Rydberg blockade on a 28-site patch of the honeycomb lattice, at detuning Δ = 2

28 atoms sit on a triangular grid of spacing 1 (dots are empty):
   .   .   .   1   .
 .   .   2   3   .   4
   5   6   .   7   8
 9   .  10  11   .  12
  13  14   .  15  16
17   .  18  19   .  20
  21  22   .  23  24
 .   .  25  26   .  27
   .   .   .  28   .
A radius of 1.9 blockades 92 pairs. No such pair may be doubly excited. In units of half the Rabi frequency, H = −Σ σˣᵢ − Δk on the allowed configurations, where k counts excited atoms and Δ = 2. Bound the lowest energy E₀.

Bounds, including those on Hψ/ψ, ⟨k⟩ and the cliques' levels, are rounded outwards (lower ones down, upper ones up). Widths come from the printed bounds.

Keeping the blockade only inside the cliques {1,4}, {2,5,6,10}, {3,7,8,11}, {9,13,14,17}, {12,15,16,20}, {18,21,22,25}, {19,23,24,26}, {27,28} enlarges the space, which can only lower the energy. Each clique is then a superatom whose drive grows as √size, with lowest level −(2 + √(4 + 4×4))/2 > −3.237 and −(2 + √(4 + 4×2))/2 > −2.733, so E₀ ≥ −6×3.237 − 2×2.733 = −24.888.

Off-diagonal elements are ≤ 0, so E₀ ≥ min Hψ/ψ for any ψ > 0 (Barta). The N(k) configurations with k excitations leave at most F(k) atoms free to be excited. Take ψ = 0.89ᵏ. Then Hψ/ψ (last column) is lowest for an excited set that leaves the most free:
k | N | such a set | its free atoms | F | −k/0.89 − 2k − 0.89F ≥
0 | 1 | {} | {1…28} | 28 | −24.92
1 | 28 | {1} | {5,6,8…28} | 23 | −23.6
2 | 286 | {1,8} | {5,6,9,10,13,14,15,17…28} | 19 | −23.16
3 | 1352 | {3,4,5} | {14…28} | 15 | −22.73
4 | 3107 | {1,8,20,28} | {5,6,9,10,13,14,17,18,19,21,22} | 11 | −22.29
5 | 3383 | {1,8,15,24,28} | {5,6,9,13,14,17,21,22} | 8 | −22.74
6 | 1613 | {1,5,8,14,15,21} | {24,26,27,28} | 4 | −22.31
7 | 287 | {3,4,5,14,21,26,27} | {15,16} | 2 | −23.65
8 | 12 | {1,5,8,14,15,21,24,28} | {} | 0 | −24.99
So this ψ gives E₀ ≥ −24.99. From above, ψ = 1.3ᵏ weights the rows by N×1.69ᵏ ≈ 1, 47.3, 817, 6526, 25,345, 46,638, 37,580, 11,300, 798. The unrounded weights give ⟨k⟩ ≥ 5.1668, so E₀ ≤ −(2 + 2/1.3)⟨k⟩ ≤ −18.28.

Now let ψ be any function of k. Barta gives E₀ ≥ −22.8 if every ratio r(k) = ψ(k+1)/ψ(k) has F(k)r(k) ≤ 22.8 − 2k − k/r(k−1). Rounding each down:
  r(0) = 22.8/28 → 0.814
  r(1) = (22.8 − 2 − 1/0.814)/23 → 0.85
  r(2) = (22.8 − 4 − 2/0.85)/19 → 0.865
  r(3) = (22.8 − 6 − 3/0.865)/15 → 0.888
  r(4) = (22.8 − 8 − 4/0.888)/11 → 0.935
  r(5) = (22.8 − 10 − 5/0.935)/8 → 0.931
  r(6) = (22.8 − 12 − 6/0.931)/4 → 1.088
  r(7) = (22.8 − 14 − 7/1.088)/2 → 1.183
and finally 22.8 − 16 − 8/1.183 ≈ 0.038 ≥ 0. This is a tridiagonal eigenproblem with squared off-diagonals (k+1)F(k) = 28, 46, 57, 60, 55, 48, 28, 16. Rayleigh's upper bound replaces F(k) by its mean (k+1)N(k+1)/N(k), giving 28, 2²×286/28 ≈ 40.9, 3²×1352/286 ≈ 42.5, 4²×3107/1352 ≈ 36.8, 5²×3383/3107 ≈ 27.2, 6²×1613/3383 ≈ 17.2, 7²×287/1613 ≈ 8.72, 8²×12/287 ≈ 2.68.

Barta's and Rayleigh's bounds, each optimized separately, with parameters counted after symmetry and widths relative to the 3.8348 that driving provably gains below −16:
  ψ(k), from the two tridiagonal eigenvalues (8 parameters): [−22.7933, −18.5268], 111%
  a factor per excited atom (16 parameters, 0.1 s): [−24.1372, −19.7522], 114%
  × a function of k (23 parameters, 0.3 s): [−22.4339, −19.7574], 70%
  × a factor per free atom (39 parameters, 0.8 s): [−20.5530, −19.8154], 19%
  × pair factors at distance 2 in the blockade graph (106 parameters, 7 s): [−20.1355, −19.8230], 8.1%
  eigenvector (all 10,069 configurations): [−19.8349, −19.8348]

Eigenvectors also give E₀ ≥ −18.2865 at Δ = 1.75 and −21.4776 at 2.25. By concavity in Δ, the ground state's ⟨k⟩ lies between 4(19.8348 − 18.2865) = 6.1932 and 4(21.4776 − 19.8348) = 6.5712.